Free energy of the spin-½ XXZ model on the cubic net of linked octahedra at T = 8

The infinite cubic net of linked octahedra has sites A to F in each cell (x,y,z). The bonds are A–B, A–C, A–D, A–E, A–F(0,0,−1), B–C, B–D, B–E(0,−1,0), B–F, C–D(−1,0,0), C–E, C–F, D–E, D–F, E–F and their translates, where a bare letter means cell 0. Each site has Pauli matrices X, Y, Z, and H is the sum of XᵢXⱼ + YᵢYⱼ + 2 ZᵢZⱼ over bonds. Bound f = −T ln tr e^(−H/T) per site.

Bounds are rounded outwards (lower ones down, upper ones up). Gaps and their scale Δ come from the printed numbers, and Δ is rounded up.

Cover the lattice with copies of a tile of N sites. The product of their Gibbs states gives Nf ≤ −T ln tr e^(−H_tile/T) + ⟨cut bonds⟩ (Gibbs–Bogoliubov). For a lower bound, put bonds related by H's symmetries in one class, and divide each coupling in the tile by the share of its class that the tiles keep. H is then the mean of that tiling's symmetric images, and as f is concave in H, Nf is at least the scaled tile's free energy.

The tile 1 = A, 2 = B, 3 = C, 4 = D, 5 = E, 6 = F has these levels, with Sᶻ = ΣZᵢ/2.
Sᶻ = 0: −16, −12 (×2), −4 − 4√3 (×3), −4√6, −8 (×3), −4 (×2), 0 (×4), −4 + 4√3 (×3), 4√6
Sᶻ = ±1: −8√2, −6 − 2√5 (×2), −4 (×3), −6 + 2√5 (×2), 0 (×3), 4 (×3), 8√2
Sᶻ = ±2: on ↑↑↑↑↑↓, ↑↑↑↑↓↑, ↑↑↑↓↑↑, ↑↑↓↑↑↑, ↑↓↑↑↑↑, ↓↑↑↑↑↑, [8, 2, 2, 2, 2, 0; 2, 8, 2, 2, 0, 2; 2, 2, 8, 0, 2, 2; 2, 2, 0, 8, 2, 2; 2, 0, 2, 2, 8, 2; 0, 2, 2, 2, 2, 8] gives 4 (×2), 8 (×3), 16
Sᶻ = ±3: 24
The trace is e^(2) + 2e^(3/2) + 2e^(1.41) + 3e^(1.37) + 4e^(1.31) + … ≈ 102.24, and the cut bonds average zero, so f ≤ −6.1697. It lacks a class of bond, and so gives no lower bound.

These are the bounds from the most compact tiles found, with times that leave out that search.
N | bonds kept | f ≥ | f ≤ | time
6 | 12 of 15 | – | −6.1697 | 0.01 s
12 | 25 of 30 | −7.2103 | −6.2000 | 3 s

Now order the sites by z, then y, then x, then letter. Give each a shield, a few earlier sites, and let h be its bonds to earlier sites. By strong subadditivity, f is at least the mean over sites of ⟨h⟩ − T[S(site and shield) − S(shield)]. Each term alone is at least −T ln λmax(R), where R is e^(−h/T) traced over the site.
A has the earlier neighbour F(0,0,−1), and R = 2.103. Its shield then grows by D(−1,0,0), E(0,−1,0), F(0,1,−1), F(1,0,−1).
B has the earlier neighbours A, E(0,−1,0), and R has eigenvalues 2.000, 2.150, 2.344 (×2). Its shield then grows by D(−1,0,0), E(1,−1,0), F(1,0,−1).
C has the earlier neighbours B, A, D(−1,0,0), and R has eigenvalues 2.103 (×4), 2.333 (×2), 2.738 (×2). Its shield then grows by F(0,1,−1), E(1,−1,0).
D has the earlier neighbours B, A, and R has eigenvalues 2.000, 2.150, 2.344 (×2). Its shield then grows by C, E(1,−1,0), F(1,0,−1).
E has the earlier neighbours D, C, A, and R has eigenvalues 2.103 (×4), 2.333 (×2), 2.738 (×2). Its shield then grows by B, F(0,1,−1).
F has the earlier neighbours E, D, C, B, and R has eigenvalues 2.000 (×2), 2.150 (×3), 2.344 (×6), 2.461, 2.663 (×2), 3.309 (×2). Its shield then grows by F(−1,0,0).
So −(4/3) ln(2.103 × 2.344 × 2.738 × 2.344 × 2.738 × 3.309) gives f ≥ −7.55. The Markov entropy decomposition instead minimizes that mean over density matrices that agree wherever their images under H's symmetries overlap, with shields grown to k sites. Its gap to the best tiling's f ≤ −6.2000 is given relative to Δ = 0.827, the most that the best lower bound lets f lie below −T ln 2.
k | unknown averages | f ≥ | gap/Δ | time
1 | 29 | −6.5303 | 40% | 0.6 s
2 | 31 | −6.5003 | 36% | 0.4 s
3 | 50 | −6.3856 | 22% | 0.5 s
4 | 216 | −6.3731 | 21% | 2 s
5 | 953 | −6.3719 | 21% | 13 s

These are some uncertified averages in the density matrices that attain those bounds, with a dash where none of them holds the sites.
average | k = 1 | k = 2 | k = 5
⟨XX⟩ on A, B | −0.117 | −0.114 | −0.112
⟨ZZ⟩ on A, B | −0.211 | −0.213 | −0.175
⟨XX⟩ on A, F(0,0,−1) | −0.162 | −0.141 | −0.151
⟨ZZ⟩ on A, F(0,0,−1) | −0.308 | −0.323 | −0.258
⟨ZZ⟩ on A, D(−1,0,0) | 0.318 | 0.281 | 0.043
⟨ZZ⟩ on F(0,0,−1), D(−1,0,0) | – | −0.776 | −0.018
⟨ZZ⟩ on D, C | 0.659 | 0.678 | 0.141

With translations as the only lattice symmetry, k = 4 gives −6.3794. For comparison, the high-temperature series −T ln 2 − (15/2)T⁻¹ + (25/3)T⁻² − (7/12)T⁻³ is no bound. It is set beside the bounds on f here.
T | k = 4 ≥ | tiles ≤ | series
32 | −22.408 | −22.367 | −22.407
16 | −11.530 | −11.447 | −11.527
8 | −6.374 | −6.200 | −6.354
4 | −4.249 | −3.869 | −4.136
2 | −3.718 | −2.978 | −3.126